The low levels of HeH₅⁶⁺ as a centred pentagon

Nucleus 1 (charge 2) is at (0,0,0); nuclei 2–6 (charge 1) are at height z = 0, 4 from the z axis, at azimuths 0°, 72°, …, 288°. They are held fixed. An electron in ℝ³, at distances r₁, …, r₆ from them, has H = −½Δ − 2/r₁ − 1/r₂ − … − 1/r₆ in atomic units. Which levels lie below −1.36125, and in what order?

Bounds are rounded outwards (lower ones down, upper ones up). Gaps come from the printed bounds.

The point group D₅h makes the sites within {2–6} equivalent. Its 8 symmetry sectors are named here by a function that belongs to each, about the centroid, (s) being the invariant one and φ the azimuth; (x,y), (xy), (xz) and (xyz) are 2-fold. The second level of (s) is called 2(s). One s orbital on each of the 6 sites spans 2×(s), (x,y) and (xy), and the 18 p orbitals span (s), 3×(x,y), 2×(z), 2×(xy), (xz), (xyz) and (sin 5φ).

The table gives the distances Rᵢⱼ and, from their unrounded values, the potential of the other charges Zⱼ and ⟨H⟩ (rounded up) in each nucleus's own 1s orbital.
site | to 1 | to 2 | to 3 | to 4 | to 5 | to 6 | Σ Zⱼ/Rᵢⱼ | 1s energy
1 | 0 | 4 | 4 | 4 | 4 | 4 | 1.25 | −3.24
2 | 4 | 0 | 4.70 | 7.61 | 7.61 | 4.70 | 1.19 | −1.68

By Birman–Schwinger, the levels below −(1.65)²/2 are as many as the eigenvalues above 1.65 of Σ ZᵢPᵢₙ/n, where Zᵢ is site i's charge and Pᵢₙ projects on its shell n of Sturmians (hydrogen orbitals with exponent 1.65) in the inner product of −½Δ + 1.36125. Past shell N, replacing 1/n by 0 can only lower that count, and by 1/(N+1) only raise it. The larger count is finite once 7/(N+1) < 1.65, from N = 4 on. Interval arithmetic gives these numbers of levels in each sector, and of states in all:
N | (s) | (x,y) | (z) | (xy) | others | states | time
2 | ≥1 | ≥0 | ≥0 | ≥0 | ≥0 | ≥1 | 6 ms
3 | ≥1 | ≥0 | ≥0 | ≥0 | ≥0 | ≥1 | 6 ms
4 | 1–6 | 0–5 | 0–3 | 0–4 | 0–4 | 1–34 | 20 ms
6 | 2–3 | 1–2 | 1 | 0–2 | 0 | 5–12 | 30 ms
8 | 2–3 | 1–2 | 1 | 1 | 0 | 7–10 | 60 ms
12 | 3 | 2 | 1 | 1 | 0 | 10 | 0.3 s
So exactly 10 states, not counting spin, lie below −1.36125.

Moving the exponent from 1.65 until a count changes encloses each level E.
level | N=4 (70 ms) | N=8 (0.1 s) | N=16 (2.6 s) | functions | last gap/(−E)
1(s) | [−4.51, −2.17] | [−3.47, −2.99] | [−3.283, −3.205] | 565 | 2%
2(s) | [−2.44, −1.26] | [−1.90, −1.75] | [−1.846, −1.826] | 565 | 1%
3(s) | [−2.14, −0.82] | [−1.59, −1.29] | [−1.470, −1.429] | 565 | 3%
1(x,y) | [−2.44, −1.29] | [−1.873, −1.805] | [−1.8482, −1.8421] | 979 | 0.3%
2(x,y) | [−2.08, −0.74] | [−1.57, −1.35] | [−1.510, −1.492] | 979 | 1%
1(z) | [−2.02, −1.11] | [−1.671, −1.631] | [−1.6609, −1.6586] | 475 | 0.1%
1(xy) | [−2.43, −1.06] | [−1.74, −1.55] | [−1.676, −1.658] | 976 | 1%
Of 17 pairs of levels in different sectors, these columns order 2, 12 and 15. N = 16 proves 1(s) < (1(x,y), 2(s), overlapping) < (1(xy), 1(z), overlapping) < 2(x,y) < 3(s).

The counts are also what Lehmann's method needs. If (H−λ)(H+1.36125) is negative on the span of m independent trial functions of a sector, the top m of its counted levels lie above λ. With Ritz's upper bounds, even-tempered s, p, d and f Gaussians of that symmetry give
1(s) in [−3.250228, −3.250184], 2(s) in [−1.83798, −1.83775] and 3(s) in [−1.45203, −1.45132] (118 functions, 6.0 s);
1(x,y) in [−1.845956, −1.845876] and 2(x,y) in [−1.50302, −1.50277] (126 functions, 19 s);
1(z) in [−1.66048, −1.66015] (51 functions, 3.4 s);
1(xy) in [−1.66907, −1.66892] (120 functions, 19 s).
Taking the better of each pair of bounds, 1(s) < 1(x,y) < 2(s) < 1(xy) < 1(z) < 2(x,y) < 3(s).

The first excitation, to 1(x,y), costs between 1.40 and 1.41.

With all lengths times 0.5, N = 16 gives 1(s) in [−4.514, −4.495], 1(x,y) in [−3.0108, −3.0077], 2(s) in [−2.800, −2.785], 1(xy) in [−2.4001, −2.3931], 1(z) in [−2.52662, −2.52615], 2(x,y) in [−1.7725, −1.7704] and 3(s) in [−1.8548, −1.8504]. So on the way 1(xy) crosses 1(z) and 2(x,y) crosses 3(s).